The ⁴I terms of g¹³ with contact repulsion: a test of Hund's first rule by pair counting

13 spin-½ fermions occupy the 18 states of one l = 4 shell, without spin–orbit coupling. With n_λ the number of pairs of orbital angular momentum λ,
H = 100 n₀ + 26 n₂ + 16 n₄ + 14 n₆ + 20 n₈,
scaled and rounded from a contact repulsion. Bound E, the lowest of the nine ⁴I terms, and compare it with the term that Hund's rules pick.

Bounds are rounded outwards (lower ones down, upper ones up), and the distance to Hund's term up. Gaps and percentages come from the printed numbers.

Hund's term ⁶N occurs once and contains the determinant with m = 4, …, −4 up and m = 4, 3, 2, 1 down. That has n₀ = 4/9, n₁ = 13/3, n₂ = 20/9, n₃ ≈ 10.62, n₄ = 4, n₅ ≈ 17.57, n₆ = 52/9, n₇ ≈ 25.48 and n₈ = 68/9, so, from the unrounded numbers, E(⁶N) ≈ 398.22.

Minimizing ⟨H⟩ over mean n_λ ≥ 0, under conditions that every state obeys, bounds E from below. Of the 78 pairs, spin 3/2 makes Y = n₁ + n₃ + n₅ + n₇ = S(S + 1)/2 + 3·13·11/8 = 111/2 triplets. L = 6 fixes X = 2 n₁ + 6 n₂ + 12 n₃ + 20 n₄ + 30 n₅ + 42 n₆ + 56 n₇ + 72 n₈ at 42 + 13·11·20 = 2902. So E ≥ 315.0, at n₅ ≈ 44.27, n₆ = 45/2 and n₇ = 146/13. The squares of the charge and spin multipoles of rank k ≤ 8 can't be negative: G_k = 13 + 2 Σ R_k n_λ ≥ 0 and G′_k = 39 + 2 (Σ_(λ odd) − 3 Σ_(λ even)) R_k n_λ ≥ 0, with the 6j symbol R_k = 9(−1)^λ{4 4 λ; 4 4 k}. The five holes form pairs too. In a channel of w = 2λ + 1 (singlet) or 3(2λ + 1) (triplet) states, reordering the operators counts h_λ = n_λ + w(1 − 2·13/18) ≥ 0 of them, so n₀ ≥ 4/9, n₁ ≥ 4, n₂ ≥ 20/9, n₃ ≥ 28/3, n₄ ≥ 4, n₅ ≥ 44/3, n₆ ≥ 52/9, n₇ ≥ 20 and n₈ ≥ 68/9. With v particles unpaired (the seniority), the quasi-spin Casimir gives n₀ = (13 − v)(7 − v)/36. The levels divide into 1 with v = 3 and 8 with v = 5, so n₀ ≤ 10/9.

Each step imposes the violated condition that raises the bound most. Only the closest runners-up are named, and bounds come from the unrounded minima.
1. Imposing n₈ ≥ 68/9 gives E ≥ 360.3, at n₅ ≈ 52.99, n₆ = 269/18, n₇ = 98/39 and n₈ = 68/9. In its place, n₀ ≥ 4/9 would give 353.2, n₂ ≥ 20/9 would give 341.6 and n₄ ≥ 4 would give 323.0.
2. Imposing n₀ ≥ 4/9 gives E ≥ 398.5, at n₀ = 4/9, n₅ ≈ 52.27, n₆ = 29/2, n₇ = 42/13 and n₈ = 68/9. In its place, n₂ ≥ 20/9 would give 387.0, G′₁ (which was −26) would give 372.2 and n₄ ≥ 4 would give 368.3.
3. Imposing n₂ ≥ 20/9 gives E ≥ 425.2, at n₀ = 4/9, n₂ = 20/9, n₅ ≈ 49.19, n₆ = 221/18, n₇ = 82/13 and n₈ = 68/9. In its place, G′₁ (which was −23) would give 408.7.
4. Imposing n₄ ≥ 4 gives E ≥ 433.2, at n₀ = 4/9, n₂ = 20/9, n₄ = 4, n₅ ≈ 45.81, n₆ = 149/18, n₇ = 126/13 and n₈ = 68/9. In its place, G′₁ (which was −6.5) would give 428.1.
5. Imposing n₁ ≥ 4 gains nothing, but moves the minimum to n₀ = 4/9, n₁ = 4, n₂ = 20/9, n₄ = 4, n₅ = 75/2, n₆ = 149/18, n₇ = 14 and n₈ = 68/9.
6. Imposing n₃ ≥ 28/3 gains nothing, but moves the minimum to n₀ = 4/9, n₁ = 4, n₂ = 20/9, n₃ = 28/3, n₄ = 4, n₅ ≈ 21.71, n₆ = 149/18, n₇ = 266/13 and n₈ = 68/9.
7. G₂ = 13 + (1540 n₀ + 1309 n₁ + 883 n₂ + 334 n₃ − 230 n₄ − 665 n₅ − 791 n₆ − 392 n₇ + 784 n₈)/770 is −3.9 there. Imposing G₂ ≥ 0 gains nothing, but moves the minimum to n₀ = 4/9, n₁ ≈ 5.32, n₂ = 20/9, n₃ = 28/3, n₄ = 4, n₅ ≈ 18.97, n₆ = 149/18, n₇ ≈ 21.88 and n₈ = 68/9.
Now all 25 hold. The linear program's multipliers give a certificate, in which no term after the first is negative in this sector. Using Σ n_λ = 78,
H = 3899/9 + 6 h₈ + 86 h₀ + 12 h₂ + 2 h₄ − 14 (Y − 111/2) ≥ 3899/9.

The best ⁴I vector in 46 determinants, with n_λ ≈ 0.44, 5.14, 2.24, 10.76, 4.51, 16.62, 7.62, 22.98, 7.69, gives E ≤ 435.3. Its excess of 2.1 over 433.2 comes from the certificate's terms (multiplier times value in the unrounded state), led by 2·0.508 for h₄ (48%), 6·0.133 for h₈ (38%) and 12·0.0174 for h₂ (10%). The other 4% is rounding. The linear program (7 ms) leaves a gap of 5.7% of 37.1, that vector's distance to ⁶N. For O cubic in the fermion operators, O†O + OO† ≥ 0 has no three-body part. These T1 and T2 conditions (0.1 s) don't change the figure.
So 34.9 ≤ E − E(⁶N) ≤ 37.1. The ⁴I terms obey Hund's first rule, as is proved from step 2 on.

Lower and upper bounds on the lowest term of each of these types, measured from ⁶N:
term | how many | linear program | + T1, T2 | at most
⁴D | 6 | 34.9 | 34.9 | 36.5
⁴F | 8 | 34.9 | 34.9 | 36.5
⁴G | 9 | 34.9 | 34.9 | 36.4
⁴H | 9 | 34.9 | 34.9 | 37.0
⁴I | 9 | 34.9 | 34.9 | 37.1
⁴K | 8 | 34.9 | 34.9 | 37.7
⁴L | 7 | 34.9 | 34.9 | 37.3
⁴M | 6 | 34.9 | 35.5 | 39.3
⁴N | 4 | 34.9 | 36.7 | 40.5